Frustrating spins 1/2 on a closed ladder of 4 rungs with crossed diagonals

All 8 sites have spin s = 1/2. H = Σ J Sᵢ·Sⱼ over 20 bonds:
J = 2 on 1–5, 3–7, 5–6, 5–8, 6–7, 7–8
J = 1 on 2–5, 2–7, 4–5, 4–7
J = x on 1–2, 1–4, 1–6, 1–8, 2–3, 2–6, 3–4, 3–6, 3–8, 4–8
As x rises from 0, bound the first point x* at which the ground state's total spin changes.

Bounds are rounded outwards (lower ones down, upper ones up), and the intercepts and slopes of the states' lines are rounded up. Percentages come from the printed bounds.

Write H = A + xB. For x ≤ 0, Lieb–Mattis applies to the sublattices {1,2,3,4,6,8} and {5,7}, of spins 6×1/2 = 3 and 2×1/2 = 1, so S = 2. Let E be the lowest energy with S = 2, and F that of the other 4 sectors. Certified diagonalization (<0.1 s) gives, at x = 0:
S | multiplets | energy ≥ | slope ⟨B⟩ ≤
0 | 14 | −4.237 | −0.105
1 | 28 | −4.903 | 0.900
2 | 20 | −5.700 | 2.365
3 | 7 | −1.562 | 2.376
4 | 1 | 3.999 | 2.501

Split B into solvable pieces, with S(…) summing spins:
  0.5 S(1,3)·S(2,4,6,8) ≥ −0.5×1×(2 + 1) = −1.5
  0.25 S(1,2,6)² ≥ 0.25×(1/2)×(3/2) = 0.1875; likewise S(1,4,8)², S(2,3,6)² and S(3,4,8)²
Pairs in several pieces get their full J: 2×0.5 = 1 on 1–2, 1–6, 2–6 (and pairs equivalent by symmetry). Subtract the squares' s(s+1) terms, 3×0.75 = 2.25. So B ≥ −1.5 + 4×0.1875 − 2.25 = −3. By Weyl, F ≥ −4.903 − 3x while E's state at x = 0 gives E ≤ −5.699 + 2.365x, so x* ≥ 0.796/5.365 ≥ 0.148.

E and F are concave, so they lie above their chords and below their states' lines ⟨A⟩ + x⟨B⟩. The spin holds while one of E's lines is under F's chords, and has changed once one of F's lines is under E's chords. A coarse scan first finds the spin changed at x = 0.5, so start there.
x = 0.5: E ≥ −4.534 with line −5.678 + 2.29x, and F ≥ −5.114 (S = 0) with line −4.031 − 2.163x.
  −5.678 + 2.29x minus F's chord is −0.775 at 0 and 0.581 at 0.5, so x* ≥ 0.5×0.775/1.356 ≥ 0.285.
  −4.031 − 2.163x minus E's chord is 1.669 at 0 and −0.5785 at 0.5, so x* ≤ 0.5×1.669/2.2475 ≤ 0.372.
x = 0.35: E ≥ −4.88 with line −5.69 + 2.319x, and F ≥ −4.883 (S = 1) with line −4.75 − 0.375x.
  −5.69 + 2.319x minus F's chord is −0.787 at 0 and 0.00465 at 0.35, so x* ≥ 0.35×0.787/0.79165 ≥ 0.3479.
  −4.75 − 0.375x minus E's chord is 0.95 at 0 and −0.00125 at 0.35, so x* ≤ 0.35×0.95/0.95125 ≤ 0.3496.
x = 0.349: E ≥ −4.882 with line −5.691 + 2.3184x, and F ≥ −4.8818 (S = 1) with line −4.7507 − 0.3752x.
  [0, 0.349] is safe: at worst, at 0.349, −4.88187 < −4.88180.
  −5.691 + 2.3184x minus F's chord is −0.0000784 at 0.349 and 0.00344 at 0.35, so x* ≥ 0.349 + 0.001×0.0000784/0.0035184 ≥ 0.3490.
  −4.7507 − 0.3752x minus E's chord is 0.0003552 at 0.349 and −0.00202 at 0.35, so x* ≤ 0.349 + 0.001×0.0003552/0.0023752 ≤ 0.3492.

So 0.3490 ≤ x* ≤ 0.3492. The width is 0.057% of the lower end, and Weyl's bound reached 42% of that end. To first order in x, S = 1 would cross at (−4.903 + 5.7)/(2.365 − 0.9) ≈ 0.544. Classical spins start to cant near 0.352. Further diagonalization finds a ground state with S = 1 at x = 0.35; S = 0 at x = 0.5, 1, 1.5, 2, 3, 5 and 10.